Seven particles with a Gaussian well in two dimensions: the lowest level of each permutation symmetry

Seven particles of equal mass move in the two-dimensional continuum at zero total momentum, with H = Σpᵢ²/2m + Σv(rᵢⱼ) over 21 pairs and v(r) = −4 exp(−r²). Units are ħ = m = 1. Functions of their positions are sorted by Young diagrams, from the symmetric [7] to the antisymmetric [1,1,1,1,1,1,1]. Bound the bottom E of the spectrum for each diagram. Which orderings follow?

Bounds and ranges are rounded outwards (lower ends down, upper ends up). Gaps come from the printed numbers.

Pairs. At zero total momentum H is the sum over pairs of ap² + v with a = 2/7 (Hall–Post), so an even pair is above that operator's lowest even level, and an odd pair above its lowest odd one (0 if there is none). These are at least −2.158 and −0.676. On average, even pairs outnumber odd ones by the diagram's content, Σ(column − row).
Stars. H is also half the sum, over each choice of a central particle, of the others moving independently around it in ap² + v with a = 1/6 (Lévy-Leblond). They must fill its levels as if each column of the diagram were one kind of fermion. Let Fₙ be the sum of the lowest n states; labels such as 1p count the levels within a partial wave. A column of length n then contributes [(7 − n)Fₙ + nFₙ₋₁]/2. The lowest states are at or above −2.539 (1s), −1.273 (1p ×2), −0.427 (2s) and −0.255 (1d ×2).
diagram | content | even, odd pairs | pairs: E ≥
[7] | 21 | 21, 0 | −45.32
[6,1] | 14 | 17.5, 3.5 | −40.14
[5,2] | 9 | 15, 6 | −36.43
[5,1,1] | 7 | 14, 7 | −34.95
[4,3] | 6 | 13.5, 7.5 | −34.21
[4,2,1] | 3 | 12, 9 | −31.98
[4,1,1,1] | 0 | 10.5, 10.5 | −29.76
[3,3,1] | 1 | 11, 10 | −30.50
[3,2,2] | −1 | 10, 11 | −29.02
[3,2,1,1] | −3 | 9, 12 | −27.54
[3,1,1,1,1] | −7 | 7, 14 | −24.57
[2,2,2,1] | −6 | 7.5, 13.5 | −25.32
[2,2,1,1,1] | −9 | 6, 15 | −23.09
[2,1,1,1,1,1] | −14 | 3.5, 17.5 | −19.39
[1,1,1,1,1,1,1] | −21 | 0, 21 | −14.20
Stars beat pairs for none of these; for [1,1,1,1,1,1,1] they give 3.5 F₆ ≥ −21.08.

Upper bounds come from one determinant for each column, a product that has exactly that symmetry because the columns fill nested sets of oscillator orbitals, the lowest being exp(−r²/2s), filled in the order x, y, xx, xy, …. With Q quanta, their internal kinetic energy is (Q + 6)/2s, and their potential energy is a sum of Talmi integrals Iₖ, the means of v in the densities r²ᵏ exp(−r²/2s). As v is concave in r², any tangent α + λr² lies above it, and that solvable problem bounds E from the same side (envelope theory). The gap to the best lower bound is relative to the size of the lower bound.
diagram | Q | ⟨V⟩ | s | E ≤ | envelope: E ≤ | gap
[7] | 0 | 21I₀ | 0.182 | −45.10 | −42.25 | 0.49%
[6,1] | 1 | (35/2)I₀ + (7/2)I₁ | 0.193 | −39.65 | −35.95 | 1.2%
[5,2] | 2 | (59/4)I₀ + (11/2)I₁ + (3/4)I₂ | 0.205 | −34.46 | −29.85 | 5.4%
[5,1,1] | 2 | 14I₀ + 7I₁ | 0.203 | −34.28 | −29.85 | 1.9%
[4,3] | 3 | (51/4)I₀ + 6I₁ + (9/4)I₂ | 0.218 | −29.55 | −23.97 | 14%
[4,2,1] | 3 | (23/2)I₀ + (17/2)I₁ + I₂ | 0.215 | −29.23 | −23.97 | 8.6%
[4,1,1,1] | 4 | (81/8)I₀ + 10I₁ − (11/8)I₂ + (9/4)I₃ | 0.233 | −24.98 | −18.32 | 16%
[3,3,1] | 4 | (39/4)I₀ + (17/2)I₁ + (11/4)I₂ | 0.229 | −24.45 | −18.32 | 20%
[3,2,2] | 4 | 9I₀ + 10I₁ + 2I₂ | 0.227 | −24.25 | −18.32 | 16%
[3,2,1,1] | 5 | (131/16)I₀ + (181/16)I₁ − (27/16)I₂ + (51/16)I₃ | 0.25 | −20.46 | −12.90 | 26%
[3,1,1,1,1] | 6 | (25/4)I₀ + (107/8)I₁ − (7/2)I₂ + (39/8)I₃ | 0.268 | −16.20 | −7.74 | 34%
[2,2,2,1] | 6 | 6I₀ + (99/8)I₁ − (3/4)I₂ + (27/8)I₃ | 0.265 | −15.81 | −7.74 | 38%
[2,2,1,1,1] | 7 | (79/16)I₀ + (221/16)I₁ − (63/16)I₂ + (99/16)I₃ | 0.292 | −12.19 | −2.86 | 47%
[2,1,1,1,1,1] | 8 | 3I₀ + 17I₁ − 8I₂ + 9I₃ | 0.32 | −8.44 | – | 56%
[1,1,1,1,1,1,1] | 11 | (173/8)I₁ − (39/2)I₂ + (207/8)I₃ − (53/4)I₄ + (25/4)I₅ | 0.502 | −0.07 | – | 100%

What follows. The bounds order 77 of the 105 pairs of diagrams, through chains of these steps: [7] is below [6,1]; [6,1] is below [5,2] and [5,1,1]; [5,2] and [5,1,1] are below [4,3], [4,2,1], [4,1,1,1] and [3,3,1]; [4,3] and [4,2,1] are below [3,2,2], [3,2,1,1], [3,1,1,1,1] and [2,2,2,1]; [4,1,1,1] is below [3,1,1,1,1], [2,2,1,1,1] and [2,1,1,1,1,1]; [3,3,1] and [3,2,2] are below [2,2,1,1,1], [2,1,1,1,1,1] and [1,1,1,1,1,1,1]; and more. Among them is [5,1,1] < [4,3], where neither diagram comes from the other by moving boxes downwards. The step from [7] to [6,1] costs between 4.96 and 5.67.